Bottom of the lowest band, from local energies, in a body-centred cubic lattice with space group Ia3̄d

A particle in the infinite continuum has H = −∇² + V, where

V = −C₁ + C₂
C₁ = sin 3x sin 2y cos z − cos 3x sin y sin 2z + cyclic
C₂ = cos 4x + cos 4y + cos 4z

Lengths are in units of a/2π and energies of (2πħ/a)²/2m, for a cube of side a. Reciprocal vectors G = (h, j, l) have integer entries with h + j + l even, and |G|² = h² + j² + l². Bound the least energy E₀, which is measured from V's mean. “+ cyclic” adds the two images, under x → y → z → x, of all the terms before it in its sum.

Bounds are rounded outwards (lower ones down, upper ones up). Percentages come from the printed numbers.

Term by term V ≥ −(1×6 + 1×3) = −9, and subdividing the cell proves V ≥ v = −6.01. To improve on E₀ ≥ −6.01, write H = (∇ + ∇S)†·(∇ + ∇S) + ε, with S real and periodic. Here ε = V + ∇²S − |∇S|² is the local energy of exp(−S). The first term is nonnegative and annihilates exp(−S), so min ε ≤ E₀ ≤ max ε (Barta).

Build S from C₁ and C₂. Each symmetrized wave C below has −∇²C = tC, so its coefficient in ∇Cᵢ·∇Cⱼ is that in CᵢCⱼ times (tᵢ + tⱼ − t)/2.

wave | t | size at most
C₁ | 14 | 6
C₂ | 16 | 3
C₃ = sin 2x cos y sin z + cyclic | 6 | 3
C₄ = cos(2x + 2y) + cos(2x − 2y) + cyclic | 8 | 6
C₅ = cos 4x cos 2y − cos 4x cos 2z + cyclic | 20 | 6
C₆ = cos 3x sin 3y sin 2z + cyclic | 22 | 3
C₇ = cos 4x cos 2y cos 2z + cyclic | 24 | 3
C₈ = sin 4x cos 3y sin z + sin 4x cos y sin 3z + cyclic | 26 | 6
C₉ = sin 5x sin 2y cos z + cos 5x sin y sin 2z + cyclic | 30 | 6
C₁₀ = cos(4x + 4y) + cos(4x − 4y) + cyclic | 32 | 6
C₁₁ = sin 6x cos y sin z + cyclic | 38 | 3
C₁₂ = cos 5x sin 3y sin 2z − sin 5x sin 2y cos 3z + cyclic | 38 | 6
C₁₃ = cos 6x cos 2y + cos 6x cos 2z + cyclic | 40 | 6
C₁₄ = sin 5x sin 4y cos z − cos 5x sin y sin 4z + cyclic | 42 | 6
C₁₅ = sin 6x cos 3y sin z − sin 6x cos y sin 3z + cyclic | 46 | 6
C₁₆ = cos 4x cos 4y cos 4z | 48 | 1
C₁₇ = sin 5x sin 4y cos 3z + cos 5x sin 3y sin 4z + cyclic | 50 | 6
C₁₈ = cos 6x cos 4y − cos 6x cos 4z + cyclic | 52 | 6
C₁₉ = sin 7x sin 2y cos z − cos 7x sin y sin 2z + cyclic | 54 | 6
C₂₀ = sin 6x cos 3y sin 3z + cyclic | 54 | 3
C₂₁ = cos 5x sin 5y sin 2z + cyclic | 54 | 3
C₂₂ = cos 6x cos 4y cos 2z + cos 6x cos 2y cos 4z + cyclic | 56 | 6
C₂₃ = cos 8x + cos 8y + cos 8z | 64 | 3

C₁² = 3/4 + (3/4) C₃ − (1/8) C₄ + (1/4) C₁ − (1/4) C₂ − (3/8) C₅ + (1/4) C₇ + (1/4) C₈ − (1/2) C₉ + (1/8) C₁₀ − (1/4) C₁₁ − (1/4) C₁₂ − (1/8) C₁₃ + (1/4) C₁₄ + (1/4) C₁₅ − (3/4) C₁₆ − (1/4) C₁₇ + (1/8) C₁₈ + (1/4) C₂₀ + (1/4) C₂₁ + (1/8) C₂₂, so |∇C₁|² = 21/2 + (33/4) C₃ − (5/4) C₄ + (7/4) C₁ − (3/2) C₂ − (3/2) C₅ + (1/2) C₇ + (1/4) C₈ + (1/2) C₉ − (1/4) C₁₀ + (5/4) C₁₁ + (5/4) C₁₂ + (3/4) C₁₃ − (7/4) C₁₄ − (9/4) C₁₅ + (15/2) C₁₆ + (11/4) C₁₇ − (3/2) C₁₈ − (13/4) C₂₀ − (13/4) C₂₁ − (7/4) C₂₂
C₁C₂ = −C₃ − (1/2) C₁ + C₆ + (1/2) C₁₂ − (1/2) C₁₅ + (1/2) C₁₉, so ∇C₁·∇C₂ = −12 C₃ − 4 C₁ + 4 C₆ − 2 C₁₂ + 4 C₁₅ − 6 C₁₉
C₂² = 3/2 + C₁₀ + (1/2) C₂₃, so |∇C₂|² = 24 − 8 C₂₃

For S = s₁C₁ + s₂C₂, ε has mean −10.5 s₁² − 24 s₂², and its terms include C₁ times −1 − 14 s₁ − 1.75 s₁² + 8 s₁s₂ and C₂ times 1 − 16 s₂ + 1.5 s₁².

The coefficients −1/14 and 0.0625 would make ∇²S cancel V. Tuned for a term-by-term estimate, S = −0.075 C₁ + 0.063 C₂ gives
ε = −0.1543185 + 0.00235625 C₁ + 0.0004375 C₂ − 0.15980625 C₃ + 0.00703125 C₄ + 0.0084375 C₅ + 0.0378 C₆ − 0.0028125 C₇ − 0.00140625 C₈ − 0.0028125 C₉ + 0.00140625 C₁₀ − 0.00703125 C₁₁ − 0.02593125 C₁₂ − 0.00421875 C₁₃ + 0.00984375 C₁₄ + 0.05045625 C₁₅ − 0.0421875 C₁₆ − 0.01546875 C₁₇ + 0.0084375 C₁₈ − 0.0567 C₁₉ + 0.01828125 C₂₀ + 0.01828125 C₂₁ + 0.00984375 C₂₂ + 0.031752 C₂₃.
The waves add up to at most 2.0969 in size, so E₀ ≥ −2.252.

Tuned for the true minimum, S = −0.063 C₁ + 0.069 C₂ gives
ε = −0.1559385 − 0.15972175 C₁ − 0.0980465 C₂ − 0.13707225 C₃ + 0.00496125 C₄ + 0.0059535 C₅ + 0.034776 C₆ − 0.0019845 C₇ − 0.00099225 C₈ − 0.0019845 C₉ + 0.00099225 C₁₀ − 0.00496125 C₁₁ − 0.02234925 C₁₂ − 0.00297675 C₁₃ + 0.00694575 C₁₄ + 0.04370625 C₁₅ − 0.0297675 C₁₆ − 0.01091475 C₁₇ + 0.0059535 C₁₈ − 0.052164 C₁₉ + 0.01289925 C₂₀ + 0.01289925 C₂₁ + 0.00694575 C₂₂ + 0.038088 C₂₃.
Subdivision proves −0.695 ≤ ε ≤ 0.40 everywhere.

Since min ε is concave in S, it can be maximized numerically, and then proved by subdivision. The listed waves join S in order of their terms' sizes in the last ε above. The shortfall is measured from the upper end of −0.15694 ≤ E₀ ≤ −0.15693, which Ritz's method and a Schur complement give in 570 fully symmetric functions (the ground state is positive, so it has that symmetry).

waves in S | rounded coefficients of C₁, C₂ | E₀ ≥ | relative shortfall | time
C₁ and C₂ | −0.062, 0.070 | −0.695 | 343% | 2.7 s
+ C₃, C₁₉ | −0.074, 0.062 | −0.394 | 151% | 0.95 s
+ C₁₂, C₁₅, C₂₃ | −0.074, 0.063 | −0.266 | 70% | 1.1 s
+ C₆, C₁₄, C₁₇, C₂₀, C₂₂ | −0.075, 0.064 | −0.231 | 47% | 1.4 s
+ C₄, C₅, C₇, C₈, C₉, C₁₀, C₁₁, C₁₃, C₁₆, C₁₈, C₂₁ | −0.076, 0.063 | −0.171 | 9.0% | 2.0 s

Second-order perturbation theory gives −1²×(3/4)/14 − 1²×(3/2)/16 ≈ −0.1473, which is provably too high, by about 6.1% of |E₀|.

Scale V by λ, and compare the first row's bound and relative shortfall with those of the Schur complement on the 5 functions of least t, which lowers λV among the rest to a floor proved afresh for each λ. Barta's bounds use the unrounded coefficients.

λ | E₀ at most | floor of λV | rounded coefficients in S | Barta | Schur
0.25 | −0.00931516 | −1.51 | −0.018, 0.016 | −0.04211 (352%) | −0.00931539 (0.0025%)
1 | −0.15693 | −6.01 | −0.062, 0.070 | −0.695 (343%) | −0.15727 (0.22%)
4 | −4.36 | −24.1 | −0.15, 0.24 | −8.26 (89%) | −6.46 (48%)
16 | −52.6 | −96.1 | −0.29, 0.60 | −57.7 (9.7%) | −83.9 (60%)

Barta's bound is the higher only at λ = 16.